A wire network of four cells at flux 1/12 per square

1 1 2 · ·
1 1 3 3 3
4 3 3 3 ·

Equal digits mark the unit squares of one cell, and thin wires follow the cells' outlines. With f = 1/12 flux quanta per square, bound the lowest eigenvalue λ of (−i d/ds − a)², where a is the vector potential along a wire and junctions are Kirchhoff. In a superconductor, λ sets the Little–Parks shift of Tc.

Bounds are rounded outwards (lower ones down, upper ones up). Percentages come from the printed bounds.

From the picture's lower left corner, the junctions are at A(2, 3), B(2, 2), C(3, 2), D(0, 1), E(1, 1), F(1, 0). A ring of length P whose flux is δ from an integer costs at least (2πδ/P)². Share out each wire's kinetic energy among rings:

cells enclosed | wires | P | flux | level | share | share×level ≥
2 | AB AC BC | 4 | 1/12 | π²/576 | 2/5 | 0.0068
3 | BC BE CF EF | 12 | 1/2 | π²/144 | 1/5 | 0.0137
4 | DE DF EF | 4 | 1/12 | π²/576 | 2/5 | 0.0068
1, 2 | AC AD BC BE DE | 10 | 5/12 | π²/144 | 1/5 | 0.0137
1, 4 | AB AD BE DF EF | 10 | 5/12 | π²/144 | 1/5 | 0.0137
2, 3 | AB AC BE CF EF | 14 | 7/12 | 25π²/7056 | 1/5 | 0.0069
3, 4 | BC BE CF DE DF | 14 | 7/12 | 25π²/7056 | 1/5 | 0.0069

No wire's shares may exceed 1 in all, and each wire collects share×level from every ring through it. The phase θ is for later.

wire | cells beside it | ℓ | θ = 2πf∫x dy | share used | cost per probability
AB | 1, 2 | 1 | −π/3 | 4/5 | 0.0068 + 0.0137 + 0.0069 = 0.0274
AC | 2 | 2 | −π/2 | 4/5 | 0.0068 + 0.0137 + 0.0069 = 0.0274
AD | 1 | 4 | 0 | 2/5 | 0.0137 + 0.0137 = 0.0274
BC | 2, 3 | 1 | 0 | 1 | 0.0068 + 0.0137 + 0.0137 + 0.0069 = 0.0411
BE | 1, 3 | 2 | −π/3 | 1 | 0.0137 + 0.0137 + 0.0137 + 0.0069 + 0.0069 = 0.0549
CF | 3 | 8 | −3π/2 | 3/5 | 0.0137 + 0.0069 + 0.0069 = 0.0275
DE | 1, 4 | 1 | 0 | 4/5 | 0.0068 + 0.0137 + 0.0069 = 0.0274
DF | 4 | 2 | 0 | 4/5 | 0.0068 + 0.0137 + 0.0069 = 0.0274
EF | 3, 4 | 1 | −π/6 | 1 | 0.0137 + 0.0068 + 0.0137 + 0.0069 = 0.0411

The cheapest wire bounds the whole, so λ ≥ 0.0274, set by AB, AC, AD, DE and DF. From above, London's trial state has constant modulus. If its phase winds (0, 0, 1, 0) times around the cells, its loop currents 2πj obey Kirchhoff's equations, with lengths as resistances and winding − flux as the source:

8j₁ − j₂ − 2j₃ − j₄ = −1/3
−j₁ + 4j₂ − j₃ = −1/12
−2j₁ − j₂ + 12j₃ − j₄ = 1 − 1/2
−j₁ − j₃ + 4j₄ = −1/12

Thus j = (−19, −11, 15, −11)/480, and Σj×(right side) = 47/1440. Times 4π², over the total length 22, this gives λ ≤ 0.05857. The windings (0, 0, 0, 0) give the next-lowest value, 0.1147.

Solving on each wire gives an exact count. The levels below k² number Σ⌊kℓ/π⌋ plus the negative pivots of the Hermitian matrix with diagonal Σ cot kℓ and off-diagonals −Σexp(iθ)/sin kℓ.

Here every kℓ is below π, so only the pivots count.

k | pivots, A to F | count
0.2297 | 7.06, 7.84, 1.23, 6.03, 5.55, 0.0050 | 0
0.2298 | 7.06, 7.84, 1.23, 6.03, 5.54, −0.00012 | 1

The count gives 0.052762 ≤ λ ≤ 0.052809. The rings reach 52% of that upper bound, and London's exceeds it by 11%.

The three methods at this and other fields:

flux f | rings' bound, best shares | λ | London's bound | windings
1/16 | 0.0301 | 0.0576 to 0.0577 | 0.0645 | (0, 0, 0, 0)
1/12 | 0.0276 | 0.052762 to 0.052809 | 0.0586 | (0, 0, 1, 0)
1/8 | 0.0287 | 0.0543 to 0.0544 | 0.0786 | (1, 0, 1, 0)
3/16 | 0.0197 | 0.0384 to 0.0385 | 0.0421 | (1, 0, 1, 0)
1/4 | 0.0324 | 0.0695 to 0.0696 | 0.0786 | (1, 0, 2, 0)
3/8 | 0.0365 | 0.0930 to 0.0931 | 0.169 | (2, 0, 2, 0)
1/2 | 0.0463 | 0.0934 to 0.0935 | 0.225 | (2, 0, 3, 1)